Bounds from concavity in the spinless model with two repulsions on the two-leg ladder at n = 1/2

Spinless fermions move on an infinite one-dimensional lattice with sites A and B in each cell. Each cell's bonds, with the far end's cell offset in brackets, are of three types:
  α (legs): A–A(1), B–B(1), with t = 1, V = 2
  β (rungs): A–B, with t = 1.5, V = 2
  γ (farther pairs): A–B(1), B–A(1), with t = 0, V = 1.5
Each site has five bonds.

  H = Σ_bonds [−t T_ij + V q_i q_j],

with T_ij = c†_i c_j + h.c. and q_i = n_i − ½. There are n = 1/2 fermions per site, or 1 per cell, and e is the ground-state energy per site. Let x = 1.5 be the hopping on the β bonds. What do energy bounds at other values of x prove about w = ⟨∂H/∂x⟩ per site, in any ground state at x = 1.5?

Bounds on e and w are rounded outwards (lower ones down, upper ones up). Gaps come from the printed numbers.

Here w = −0.5⟨T_ij on β bonds⟩, averaged over equivalent terms. The ground state at x = 1.5 is a trial state at any other x, so e(x) ≤ e(1.5) + (x − 1.5)w. A lower bound at a larger x therefore limits w from below, and one at a smaller x from above.

Lower bounds come from Anderson's argument. In a symmetry-averaged state equivalent terms have equal means, so one cell of H has the same mean as any cluster operator h with the same total coefficient for each type of term. That mean is at least the lowest level of h over all particle numbers. All sites are equivalent. The coefficients are optimized on the sites A0 B0 A1 B1 A2 B2, and then on A0 B0 A1 B1 A2 B2 A3 B3 A4 B4 A5 B5 A6, in 4 s a point. Sites are named by position, so B1 is site B of cell 1. Upper bounds are from matrix-product states of bond dimension up to 56. The gap between the two is given relative to the energy that the upper bound gains over uncorrelated sites, filled at random. These have energy 0.

At x = 1.5, with sites numbered from 1 as listed, the coefficients on six sites round to
  h = −2(T_13 + T_24 + T_35 + T_46)/4 − 0.67(T_12 + T_56)/2 − 0.83 T_34 + 4(q_1 q_3 + q_2 q_4 + q_3 q_5 + q_4 q_6)/4 − 0.02(q_1 q_2 + q_5 q_6)/2 + 2.02 q_3 q_4 + 3(q_1 q_4 + q_2 q_3 + q_3 q_6 + q_4 q_5)/4.
With 0, 1, 2, … fermions the lowest levels are about 2.25, −1.53, −2.19, −2.343, −2.19, −1.53, 2.25. The proved minimum gives e ≥ −2.3431/2 ≥ −1.1716.

At x = 3, the coefficients on six sites round to
  h = −2(T_13 + T_24 + T_35 + T_46)/4 − 0.455(T_12 + T_56)/2 − 2.545 T_34 + 4(q_1 q_3 + q_2 q_4 + q_3 q_5 + q_4 q_6)/4 − 0.277(q_1 q_2 + q_5 q_6)/2 + 2.277 q_3 q_4 + 3(q_1 q_4 + q_2 q_3 + q_3 q_6 + q_4 q_5)/4.
The levels are about 2.25, −3.29, −3.481, −3.506, −3.481, −3.29, 2.25. The proved minimum gives e ≥ −3.5061/2 ≥ −1.7531.

The table's other lower bounds, including all those on 13 sites, come from separate certificates that are not shown. Unless stated otherwise, what follows uses the better lower bound in each row.
x | lower bound, 6 sites | lower bound, 13 sites | upper bound | gap
0 | −1.0175 | −0.9410 | – | –
0.375 | −1.0286 | −0.9458 | – | –
0.75 | −1.0596 | −0.9597 | −0.9285 | 3.4%
1.125 | −1.1093 | −0.9931 | – | –
1.5 | −1.1716 | −1.0534 | −1.0357 | 1.7%
2.25 | −1.3796 | −1.3789 | – | –
3 | −1.7531 | −1.7528 | −1.7526 | 0.011%
4.5 | −2.5019 | −2.5018 | – | –
6 | −3.2514 | −3.2514 | – | –

The chords from x = 1.5 are:
  to 0: w ≤ (−1.0357 + 0.9410)/1.5 ≤ −0.063
  to 0.375: w ≤ (−1.0357 + 0.9458)/1.125 ≤ −0.079
  to 0.75: w ≤ (−1.0357 + 0.9597)/0.75 ≤ −0.101
  to 1.125: w ≤ (−1.0357 + 0.9931)/0.375 ≤ −0.113
  to 2.25: w ≥ (−1.3789 + 1.0357)/0.75 ≥ −0.458
  to 3: w ≥ (−1.7528 + 1.0357)/1.5 ≥ −0.479
  to 4.5: w ≥ (−2.5018 + 1.0357)/3 ≥ −0.489
  to 6: w ≥ (−3.2514 + 1.0357)/4.5 ≥ −0.493
So −0.458 ≤ w ≤ −0.113, from x = 2.25 and 1.125. The trial state has −0.273 (uncertified). With six sites the range is −0.459 to −0.012.

At x = 0.75 the best chords go to 1.5 and 0: w ≥ (−1.0534 + 0.9285)/0.75 ≥ −0.167 and w ≤ (−0.9285 + 0.9410)/0.75 ≤ 0.017, against −0.051 in the trial state.
At x = 3 the best chords go to 4.5 and 2.25: w ≥ (−2.5018 + 1.7526)/1.5 ≥ −0.500 and w ≤ (−1.7526 + 1.3789)/0.75 ≤ −0.498, against −0.499 in the trial state.
Thus w falls by at least 0.331 from x = 0.75 to 3. Concavity also fills in the table: e(1.875) is at least the average of −1.0534 and −1.3789, so at least −1.2162, and at most −1.0357 + 0.375 × (−0.113) ≤ −1.0780.